Heat-bath dynamics of the paths of a 3-state Markov chain

A doubly infinite sequence of the letters a, b, c is a stationary Markov chain, whose transition matrix is [[1,1,2], [3,0,1], [2,2,0]]/4. At rate 1 each site is redrawn given all the others. Bound the generator's gap Δ in equilibrium.

All bounds are rounded outwards (lower ones down, upper ones up). The percentage width comes from the printed bounds, as does the percentage after “at least”, which is rounded down.

Minus the generator is H = Σhᵢ, with projectors hᵢ = 1 − (conditional average over site i). In each context, with a dot for that site, the odds of a:b:c are
1:3:4 in a·a
1:0:4 in a·b
2:1:0 in a·c c·c
3:0:2 in b·a b·b
1:3:0 in c·a
Elsewhere its value is forced.
The moves connect all fillings of 2 or more sites, so only constants are invariant.

Path coupling gives Δ ≥ κ if a one-site difference between two copies always heals faster, by κ, than it spreads. The same update rule extends to forbidden configurations, so the copies may pass through those. The difference heals at rate 1, and spreads at the total variation by which it shifts a neighbour's law. When the site beyond is a, b, c, that is:
difference | left | right | worst total
a/b | 3/8, 0, 3/4 | 19/40, 2/5, 1/3 | 49/40
a/c | 13/24, 2/5, 5/12 | 1/2, 4/5, 0 | 161/120
b/c | 4/5, 2/5, 1/3 | 3/4, 2/5, 1/3 | 31/20
So κ = 1 − 31/20 = −11/20, which fails.

On 2 free sites (in parentheses) between fixed ones, the slowest blocks of H are
a(aa,ab,ac,ba,bc,ca,cb)a: [[210,−45,−60,−45,0,−60,0], [−15,171,−60,0,0,0,−96], [−15,−45,100,0,−40,0,0], [−15,0,0,123,−48,−60,0], [0,0,−80,−72,152,0,0], [−15,0,0,−45,0,150,−90], [0,−24,0,0,0,−30,54]]/120, characteristic polynomial x(x − 2)²(4800x⁴ − 19200x³ + 26365x² − 14330x + 2581), eigenvalues 0, 0.373, 0.661, 1.34, 1.63, …
a(aa,ac,ba,bc,ca)b: [[201,−96,−45,0,−60], [−24,64,0,−40,0], [−15,0,123,−48,−60], [0,−80,−72,152,0], [−15,0,−45,0,60]]/120, characteristic polynomial x(x − 1)(x − 2)(12x² − 24x + 7), eigenvalues 0, (6 − √15)/6, 1, (6 + √15)/6, 2
c(aa,ab,ac,ba,bc)a: [[195,−45,−60,−90,0], [−15,75,−60,0,0], [−15,−45,100,0,−40], [−30,0,0,78,−48], [0,0,−80,−72,152]]/120, characteristic polynomial x(x − 1)(x − 2)(96x² − 192x + 65), eigenvalues 0, (24 − √186)/24, 1, (24 + √186)/24, 2

A short certificate, checked exactly, is M = 0.47{h₁,h₂} + 0.53{h₂,h₃} + {h₁,h₃} + ΣᵢΣ_P aᵢ(P) Pᵢ ≥ 0, where h = ΣP, with one projector P for each context:
context | a₁, a₂, a₃ | 1 − Σa
a·a | 0.22, 0.43, 0.29 | 0.06
a·b | 0.21, 0.54, 0.19 | 0.06
a·c | 0.07, 0.64, 0.23 | 0.06
b·a | 0.3, 0.62, 0.02 | 0.06
b·b | 0.15, 0.42, 0.37 | 0.06
c·a | 0.2, 0.5, 0.24 | 0.06
c·c | 0.3, 0.35, 0.29 | 0.06
The anticommutators have total weight 1 at each distance up to 2, as in H², and farther terms commute and have products ≥ 0. So the translates of M add up to at most H² − 0.06H, and Δ ≥ 0.06.

The transfer matrix on a, b, c is [[1,1,2], [3,0,1], [2,2,0]]/4. From (x − 1)(16x² + 12x + 3) = 0 its top eigenvalue is 1, with left vector (14, 8, 9) and right (1, 1, 1). So P(aa) = 7/62, P(ab) = 7/62, P(ac) = 7/31, P(ba) = 6/31, P(bc) = 2/31, P(ca) = 9/62, P(cb) = 9/62.

Upper bounds. A test function Σₓe^(ikx)uₓ gives Δ ≤ f/S, its Dirichlet form over its variance, per site. Below, [w] is 1 where the string w occurs and 0 elsewhere. For u = [c] at k = π, f sums probability × rate × |change|² over one direction of each move that contributes: a(c→a)a 7/62 × 1/8 × 1; a(c→a)b 7/62 × 1/5 × 1; a(c→b)a 7/62 × 3/8 × 1; b(c→a) 2/31 × 3/5 × 1. S is the Fourier sum of the covariances at all distances, and both come from unrounded values. The best few distinct bounds from each length of string, with k the best multiple of π/2 or π/3 for each u:
u | mean | covariance at distance 0, 1, … | k | S | f | Δ ≤
[a] | 14/31 | 238/961, −175/1922, 21/961 | π | 14/31 | 0.156 | 0.346
[c] | 9/31 | 198/961, −81/961, 189/7688 | π | 90/217 | 73/620 | 0.284
[a] − [c] | 5/31 | 688/961, −273/961, 303/3844 | π | 304/217 | 0.425 | 0.304
[b] − [c] | −1/31 | 526/961, −405/1922, 213/3844 | π | 226/217 | 0.3256 | 0.313
[ac] | 7/31 | 168/961, −49/961, 21/3844 | π | 8/31 | 227/1860 | 227/480
[ba] | 6/31 | 150/961, −36/961, −9/7688 | 2π/3 | 870/4123 | 1179/9920 | 0.564
[acb] | 7/62 | 385/3844, −49/3844, −49/3844 | 2π/3 | 85/589 | 0.0935 | 0.648
[cba] | 27/248 | 0.0970, −729/61504, −729/61504 | 2π/3 | 297/2128 | 879/9920 | 0.635
Optimizing u on 2, 3, 4, 5, 6 sites (4, 10, 24, 58, 140 parameters, 0.2 s) gives Δ ≤ 0.236, 0.2182, 0.2164, 0.2161, 0.2161 at k = 5π/6.

Lower bounds. Let εₘ be the least nonzero level of m consecutive terms with the worst fixed boundary. Terms more than 1 apart commute, so their products are ≥ 0, and ‖h‖ ≤ 1. Squaring the block and adding its translates, as Knabe did, then gives Δ ≥ (mεₘ − 1)/(m − 1). Gosset and Mozgunov's weights j(m + 1 − j) on the terms give (28/27)(ε₆ − 3/28) at m = 6. More flexibly, a semidefinite program makes Σᵢⱼhᵢhⱼ/(m − |i − j|) − γΣhᵢ/m + Y⊗1 − 1⊗Y ≥ 0 on the block, where Y acts on the excited states of m − 1 terms, within each class of strings that they connect. Over all translates Y cancels and only distant products are missing, so H² ≥ γH and Δ ≥ γ.
m | largest matrix | εₘ ≥ | that boundary | Knabe | Gosset–Mozgunov | unknowns in Y | γ | seconds
2 | 7 | 0.3545 | a…b | none | none | 9 | fails (≈ −0.16) | 0.03
3 | 17 | 0.2772 | c…b | none | none | 79 | 0.143 | 0.06
4 | 41 | 0.2508 | c…a | 0.00106 | 0.0604 | 528 | 0.201 | 0.2
5 | 99 | 0.2434 | c…c | 0.0542 | 0.109 | 3244 | 0.2121 | 8
6 | 239 | 0.2374 | c…a | 0.0848 | 0.135 | – | not run | 0.08

What mattered at m = 4. Each version of that inequality is limited by a worst block state (uncertified), whose products at distance 0, 1, … add up to about the best γ, in units of its energy. With Y = 0 it has 11, 31, 42, 16% of its energy on successive terms, whereas Y forces equal shares.
version | % of its energy in the leading contexts | products by distance | γ
Y = 0 | a·a: 34, a·b: 21, b·a: 13, b·b: 12, the rest: 20 | 1.0000, −1.0293, 0.0542, 0.0015 | 0.0263
no products beyond distance 1 | a·a: 41, a·b: 18, b·a: 12, b·b: 11, the rest: 18 | 1.0000, −0.9671 | 0.0328
full | a·a: 39, a·b: 17, b·b: 11, b·a: 10, the rest: 23 | 1.000, −0.864, 0.062, 0.003 | 0.201

So 0.2121 ≤ Δ ≤ 0.2161, a width of 1.9% of the upper bound. The level ε₆ exceeds Δ by at least 9.8%.